Bound states of a network with one attractive vertex and two leads

The wires are AB, AC, BD, BE, CH of length 1; DF, EH, FG, FH of length 2. Half-infinite leads start at C and F. A continuous ψ has the energy ∫ψ′² + Σαψ(vertex)², with α = −1/2 at C; α = 0 at B, F and H; α = 1 at D, E and G; α = 3 at A. Count the levels λ = −κ² below the continuum, and bound them.

Bounds on λ and κ are rounded outwards (lower ones down, upper ones up).

For given vertex values, named after the vertices, the least energy is approached with ψ linear on the wires and nearly constant on the leads:

5A² + 3B² + 3C²/2 + 5D²/2 + 5E²/2 + 3F²/2 + 3G²/2 + 2H² − 2AB − 2AC − 2BD − 2BE − 2CH − DF − EH − FG − FH
= (3/2)(G − F/3)² + 5(A − B/5 − C/5)² + (13/10)(C − 2B/13 − 10H/13)² + (5/2)(D − 2B/5 − F/5)² + (5/2)(E − 2B/5 − H/5)² + (128/65)(B − 13F/128 − 23H/128)² + (2329/1920)(F − 1029H/2329)² + (1934/2329)H².

No square is negative, so nothing lies below zero.

Cutting every wire at its midpoint lowers all levels, and forcing ψ = 0 at a vertex's neighbours raises the lowest. Either way, each attractive vertex is left at the centre of a star, whose κ solves one equation.

vertex | cut star | pinned star
C | κ[1 + 2 tanh(κ/2)] = 1/2, κ ≤ 0.367 | unbound: Σ1/ℓ = 2 ≥ 1/2

So the stars only exclude levels below −0.135.

With R the inverse of the zero-energy form's matrix, changing one α by −1/Rᵥᵥ makes that form singular, and a level passes through zero.

vertex | α | Rᵥᵥ | the count becomes
A | 3 | 299/967 | 1 for α < −70/299 ≈ −0.234
B | 0 | 558/967 | 1 for α < −967/558 ≈ −1.73
C | −1/2 | 1.559 | 1 for α < about −1.14
D | 1 | 0.5672 | 1 for α < about −0.763
E | 1 | 0.5838 | 1 for α < about −0.713
F | 0 | 1.059 | 1 for α < about −0.944
G | 1 | 0.7844 | 1 for α < about −0.275
H | 0 | 1.2042 | 1 for α < about −0.830